Six quantum particles joined as a network of 11 bonds: bounds from springs

Six distinguishable particles of mass 1 move in the two-dimensional continuum at zero total momentum. They are bonded along 12, 14, 16, 23, 25, 26, 34, 35, 36, 45, 56, and H = Σpᵢ²/2mᵢ + Σ_bonds v(r), with ħ = 1. Bound the ground-state energy E for v = −1/r and v = r^(3/2).

Bounds are rounded outwards (lower ones down, upper ones up), and the constants in their formulas in the safe direction. Percentages come from the printed numbers.

If the kinetic energy is at least Σap², with each p conjugate to its bond, then E is at least the sum of the lowest levels e(a) of ap² + v. The naive split divides each particle's 1/2m equally among its bonds. Any springs kr²/2 on the bonds give a split that wastes nothing: if their ground state has ⟨r²⟩ = D on a bond, then a = kD²/2 and p = Σₗ⟨rₗ·r⟩pₗ/⟨r²⟩ (optimized Hall–Post). In the tables D, a and e are rounded down in turn, and sums count each bond of a row. For k = 1 the normal modes' z = ω² solve (z − 3)²(z − 5)²(z − 6) = 0, and are 3, 3, 5, 5, 6, so Σω = ΣD ≈ 10.39.
bonds | naive a | D | a
12, 16, 34, 45 | 1/6 + 1/8 = 7/24 | 0.9768975 | 0.4771643
14 | 1/6 + 1/6 = 1/3 | 1.0419658 | 0.5428463
23, 25, 36, 56 | 1/8 + 1/8 = 1/4 | 0.9118292 | 0.4157162
26, 35 | 1/8 + 1/8 = 1/4 | 0.8944271 | 0.3999999

For v = −1/r, scaling gives e(a) = −1/a. The best springs obey k ∝ 1/D^(3/2), solved by iteration (0.05 s) and rounded.
bond | naive e | e at k = 1 | tuned k | D | a | e
12 (×4) | −3.429 | −2.096 | 0.78 | 1.0885 | 0.4620 | −2.165
14 | −3.000 | −1.843 | 0.65 | 1.2293 | 0.4911 | −2.037
23 (×4) | −4.000 | −2.406 | 0.97 | 0.9390 | 0.4276 | −2.339
26 (×2) | −4.000 | −2.501 | 1 | 0.9205 | 0.4236 | −2.361
Summing over bonds gives E ≥ −40.716 (naive), −24.853 (k = 1) and −24.775 (tuned k). Parabolas α + 1.64 kr²/2 that touch v lie above it, so envelope theory gives Σα + Σω ≤ −18.587 + 9.681 × √1.64, and E ≤ −6.189. A Gaussian with variances sD has ⟨H⟩ ≤ 2.4201/s − 13.721/√s, so E ≤ −19.448 at s = 0.124. Write it as exp(−ρ²/4s). Any function of this hyperradius ρ sees at most −0.96804∇² − 40.037/ρ in 10 dimensions, the operator that reproduces those terms, so E ≤ −20.443. A sum of 50 Gaussians reaches −21.886 (8.5 s).
Thus −24.775 ≤ E ≤ −21.886. Relative to the best upper bound, the three splits fall short by 86%, 14% and 13%, and the envelope misses by 72%. Tuning the springs closes 3% of the gap left at k = 1.

For v = r^(3/2), scaling gives e(a) ≥ 1.88446 a^(3/7). The best springs obey k ∝ 1/D^(1/4), solved by iteration (0.04 s) and rounded.
bond | naive e | e at k = 1 | tuned k | D | a | e
12 (×4) | 1.111 | 1.372376 | 0.98 | 0.9856250 | 0.4760137 | 1.370956
14 | 1.176 | 1.450364 | 0.96 | 1.0578548 | 0.5371472 | 1.443818
23 (×4) | 1.040 | 1.293642 | 1 | 0.9134618 | 0.4172062 | 1.295627
26 (×2) | 1.040 | 1.272451 | 1 | 0.8962214 | 0.4016063 | 1.274638
Summing over bonds gives E ≥ 11.860 (naive), 14.659338 (k = 1) and 14.659426 (tuned k). Parabolas α + 1.63 kr²/2 that touch v lie above it, so envelope theory gives Σα + Σω ≤ 2.218 + 10.326 × √1.63, and E ≤ 15.402. A Gaussian with variances sD has ⟨H⟩ ≤ 2.58138/s + 16.3526 s^(3/4), so E ≤ 14.6748 at s = 0.41. Functions of its hyperradius see at most −1.03256∇² + 2.96200 ρ^(3/2) in 10 dimensions, so E ≤ 14.6702. A sum of 50 Gaussians reaches 14.6663 (17 s).
Thus 14.659426 ≤ E ≤ 14.6663. Relative to the best upper bound, the three splits fall short by 19%, 0.047% and 0.047%, and the envelope misses by 5.0%. Tuning the springs closes 1% of the gap left at k = 1.